The order of the low levels of BeH₃⁵⁺ (regular tetrahedron, R = 0.8 bohr)

Two electrons move in the continuum around fixed nuclei: Be, H(1), H(2) and H(3) form a regular tetrahedron of edge R, where R = 0.8. In atomic units Ĥ = h₁ + h₂ + 1/r₁₂, with h = −∇²/2 − 4/r_Be − 1/r_H(1) − 1/r_H(2) − 1/r_H(3). Energies omit the nuclear repulsion, 3·1/0.8 + 3·4/0.8 = 18.75. The point group is C3v, with Be at (0, 0, 0.28), H(1) at (0.46, 0, −0.37), H(2) at (−0.23, 0.40, −0.37) and H(3) at (−0.23, −0.40, −0.37). Levels are numbered 1¹A₁, 2¹A₁, … in each sector. How much of their order can be proved?

Bounds are rounded outwards (lower ones down, upper ones up). Gaps come from the printed numbers.

The states of h below −1.15 are counted by the eigenvalues above 1 of its Birman–Schwinger kernel. Expanding that in 2024 Sturmians, with a bound on the rest, shows that eigenvalue number 31 is at most 0.938, so there are only 30: 11×a₁ + 9×e + a₂. Gaussian orbitals |i⟩ approximate those, and 4×a₁ + 3×e more allow for correlation. Bounds on their residuals prove h ≥ Σ eᵢ|i⟩⟨i| − 1.15(1 − P), where P projects on all 40. These are the main ones used below, with their radius about the centre of charge, their mean inverse distance from each kind of centre (which shows where they sit) and their e:

orbital | √⟨r²⟩ | ⟨1/r_Be⟩ | ⟨1/r_H(1)⟩ | e
1a₁ | 0.484 | 3.94 | 1.33 | −11.847
2a₁ | 0.840 | 1.56 | 1.58 | −6.153
1e | 0.974 | 1.27 | 1.21 | −5.057
3a₁ | 1.36 | 1.20 | 0.76 | −4.056
4a₁ | 1.7 | 0.80 | 0.81 | −2.823
2e | 1.6 | 0.81 | 0.80 | −2.783
5a₁ | 1.9 | 0.72 | 0.68 | −2.629
3e | 1.7 | 0.71 | 0.72 | −2.611
4e | 2.2 | 0.63 | 0.60 | −2.384
6a₁ | 2.7 | 0.59 | 0.44 | −2.049

Without repulsion a configuration has its bare energy, the sum of its e. A state with an electron outside P is only known to lie above −11.847 − 1.15 = −12.997, a ceiling on every bound from these orbitals. Bazley's projection restores part of the repulsion: by Cauchy–Schwarz, 1/r₁₂ is at least the operator that is (Q r₁₂ Q)⁻¹ on a set Q of configurations and 0 elsewhere, so that replacement lowers every level. Here Q holds all 1600 products, and the true Ĥ in the same space gives upper bounds (36 s). Each gap is relative to the level's distance below the one-electron ion at −11.846.

level | leading configuration (uncertified) | its bare energy | lower | upper | gap
1¹A₁ | (1a₁)² 98% | −11.847 − 11.847 = −23.694 | −21.541 | −21.358 | 1.9%
1³A₁ | 1a₁ 2a₁ 99% | −11.847 − 6.153 = −18.000 | −16.910 | −16.890 | 0.40%
2¹A₁ | 1a₁ 2a₁ 96% | −11.847 − 6.153 = −18.000 | −16.610 | −16.518 | 2.0%
1³E | 1a₁ 1e 98% | −11.847 − 5.057 = −16.904 | −15.849 | −15.828 | 0.53%
1¹E | 1a₁ 1e 97% | −11.847 − 5.057 = −16.904 | −15.704 | −15.649 | 1.4%
2³A₁ | 1a₁ 3a₁ 98% | −11.847 − 4.056 = −15.903 | −15.028 | −15.011 | 0.54%
3¹A₁ | 1a₁ 3a₁ 95% | −11.847 − 4.056 = −15.903 | −14.912 | −14.857 | 1.8%
3³A₁ | 1a₁ 4a₁ 87% | −11.847 − 2.823 = −14.670 | −14.026 | −14.006 | 0.93%
4¹A₁ | 1a₁ 4a₁ 90% | −11.847 − 2.823 = −14.670 | −13.973 | −13.926 | 2.3%
2³E | 1a₁ 2e 96% | −11.847 − 2.783 = −14.630 | −13.918 | −13.890 | 1.4%
2¹E | 1a₁ 2e 94% | −11.847 − 2.783 = −14.630 | −13.906 | −13.871 | 1.7%
4³A₁ | 1a₁ 5a₁ 87% | −11.847 − 2.629 = −14.476 | −13.844 | −13.824 | 1.0%
5¹A₁ | 1a₁ 5a₁ 92% | −11.847 − 2.629 = −14.476 | −13.831 | −13.803 | 1.4%
3³E | 1a₁ 3e 96% | −11.847 − 2.611 = −14.458 | −13.809 | −13.789 | 1.0%
3¹E | 1a₁ 3e 96% | −11.847 − 2.611 = −14.458 | −13.805 | −13.781 | 1.2%
4³E | 1a₁ 4e 95% | −11.847 − 2.384 = −14.231 | −13.681 | −13.663 | 0.99%
4¹E | 1a₁ 4e 91% | −11.847 − 2.384 = −14.231 | −13.649 | −13.617 | 1.8%
5³A₁ | 1a₁ 6a₁ 94% | −11.847 − 2.049 = −13.896 | −13.419 | −13.402 | 1.1%

The same calculation puts every other level at −13.386 or above, so exactly 5·1 + 4·2 + 5·3 + 4·6 = 52 states lie lower, counting each level's spin and spatial degeneracy. The proved order is 1¹A₁ < 1³A₁ < 2¹A₁ < 1³E < 1¹E < 2³A₁ < 3¹A₁ < 3³A₁ < 4¹A₁ < {2³E, 2¹E} < {4³A₁, 5¹A₁, 3³E, 3¹E} < 4³E < 4¹E < 5³A₁, with chains of overlapping enclosures in braces. Within braces, 4³A₁ lies below 3³E and 3¹E.

Separate Temple–Lehmann bounds with correlated Gaussians narrow 1¹A₁ to [−21.3691989, −21.3691594], 1³A₁ to [−16.892690, −16.892319], 2¹A₁ to [−16.5306, −16.5282] and 1³E to [−15.83204, −15.83081].

Where one configuration makes up at least half of both a triplet and a singlet of the same symmetry, the best of these enclosures test Hund's rule. The means are those of the pure configuration in each spin:

configuration | levels | ⟨r₁₂⟩ | ⟨1/r₁₂⟩ | singlet − triplet | lower level
1a₁ 2a₁ | 1³A₁, 2¹A₁ | 1.02, 0.893 | 1.14, 1.55 | [0.361719, 0.364490] | triplet
1a₁ 1e | 1³E, 1¹E | 1.06, 0.957 | 1.11, 1.35 | [0.12681, 0.18304] | triplet
1a₁ 3a₁ | 2³A₁, 3¹A₁ | 1.27, 1.24 | 0.926, 1.13 | [0.099, 0.171] | triplet
1a₁ 4a₁ | 3³A₁, 4¹A₁ | 1.73, 1.72 | 0.713, 0.791 | [0.033, 0.100] | triplet
1a₁ 2e | 2³E, 2¹E | 1.53, 1.52 | 0.780, 0.816 | [−0.016, 0.047] | undecided
1a₁ 5a₁ | 4³A₁, 5¹A₁ | 1.82, 1.82 | 0.661, 0.702 | [−0.007, 0.041] | undecided
1a₁ 3e | 3³E, 3¹E | 1.66, 1.66 | 0.704, 0.719 | [−0.016, 0.028] | undecided
1a₁ 4e | 4³E, 4¹E | 2.11, 2.10 | 0.589, 0.645 | [0.014, 0.064] | triplet